A spin-5 Bose gas with collision energies 6, 6, 4, 0, 2, 1: bounds for all particle numbers

N bosons of spin f = 5 share one spatial mode, so each has 11 states. With n_F the number of pairs of total spin F = 0, 2, 4, 6, 8, 10,
H = 6 n₀ + 6 n₂ + 4 n₄ + 2 n₈ + n₁₀.
Bound the ground-state energy E_N for every N, and the energy per pair e = lim 2E_N/N².

Bounds are rounded outwards (lower ones down, upper ones up). Gaps and percentages come from the printed numbers.

The energy per pair is linear in the fractions x_F of pairs with each F, and any condensate bounds it from above. In one Zeeman state the x_F are squared Clebsch–Gordan coefficients, and the energies are about 1 for |5⟩, 1.474 for |4⟩, 0.9232 for |3⟩, 1.759 for |2⟩, 2.329 for |1⟩ and 2.453 for |0⟩. The lowest has x = (0, 0, 0, 28/85, 24/95, 135/323) and the energy 1491/1615. Among all superpositions of two Zeeman states, the following have the two lowest interior minima. The state √p |5⟩ + √(1 − p) |−1⟩ has at most p² + 2.3295 (1 − p)² + 1.9076 p(1 − p), which is at most 0.999 at p = 0.967. The state √p |4⟩ + √(1 − p) |2⟩ has at most (28/19) p² + 1.7587 (1 − p)² + (1668/1615) p(1 − p), which is at most 1.058 at p = 0.565. A search over all 11 amplitudes finds nothing below the best of these, so e ≤ 0.924, with x ≈ (0, 0, 0, 0.329, 0.253, 0.418).

For k = 1, …, 10, the rank-k multipole's square, N + 2 Σ R_k(F) n_F with the 6j symbol R_k(F) = 11{5 5 F; 5 5 k}, isn't negative. So G_k = Σ R_k(F) x_F ≥ −1/(N − 1), which tends to 0. Minimizing over the x_F under such conditions bounds e from below. Start from e ≥ 0 at x₆ = 1, and each time impose the violated one that gains most.
1. G₅ = (−156 x₀ + 22 x₂ + 40 x₄ − 59 x₆ + 66 x₈ + 9 x₁₀)/156 is −0.378 there. Imposing G₅ ≥ 0 gives e ≥ 0.867, at x₆ = 9/68 and x₁₀ = 59/68. In its place, G₆ (which was −0.096) would give 0.431, G₂ (which was −0.38) would give 0.398 and G₁ (which was −0.30) would give 0.264.
All 10 now hold. As Σ x_F = 1,
6 x₀ + 6 x₂ + 4 x₄ + 2 x₈ + x₁₀ = 59/68 + (39/17) G₅ + (505/68) x₀ + (327/68) x₂ + (173/68) x₄ + (11/68) x₈,
so for every N, (59/68) N(N − 1) − (39/17) N ≤ 2E_N ≤ (1491/1615) N(N − 1).

Unrounded, the best condensate has, for k ≤ 8, G₁ ≈ 0.30, G₂ ≈ 0.0026, G₃ ≈ 0.18, G₄ ≈ 0.15, G₅ ≈ 0.0064, G₆ ≈ 0.063, G₇ ≈ 0.16, G₈ ≈ 0.13. With its energy rounded up to 0.924, the excess of 0.057 over 0.867 comes from the certificate's terms (multiplier times value in the unrounded state), led by (11/68)·0.253 for x₈ (72%) and (39/17)·0.00641 for G₅ (26%). The other 2% is rounding.

Any q of the bosons have at least the q-particle ground energy, so that energy per pair also bounds e. It can be taken for the plain H, or after subtracting the best multiples of the G_k.
q | levels | e ≥, plain | e ≥, with G_k | gap | time
2 | 6 | 0.000 | 0.867 | 5.7% | 2 ms
3 | 18 | 0.504 | 0.871 | 5.3% | 60 ms
4 | 55 | 0.641 | 0.878 | 4.6% | 0.2 s
6 | 338 | 0.765 | 0.888 | 3.6% | 0.4 s
Gaps are shares of 127/66 − 0.924, the gain over the mean pair energy. So 0.888 ≤ e ≤ 0.924, with the lower bound from the row q = 6, whose own certificate isn't printed. With the energy capped at that upper bound, the linear program proves that the optimal condensate has x₀ ≤ 0.008 and a spin per boson, √(30 G₁), of 2.92 to 4.74.

At finite N, the bounds on E_N are:
N | ≥ (same certificate) | ≥ (linear program at this N) | ≤ (diagonalization) | ≤ (condensate)
5 | 2.9 | 2.9 | 7.4 | 9.3
6 | 6.1 | 6.1 | 11.5 | 13.9
8 | 15.1 | 15.1 | 22.9 | 25.9
9 | 20.9 | 20.9 | 29.9 | 33.3
12 | 43.5 | 43.5 | 56.6 | 61.0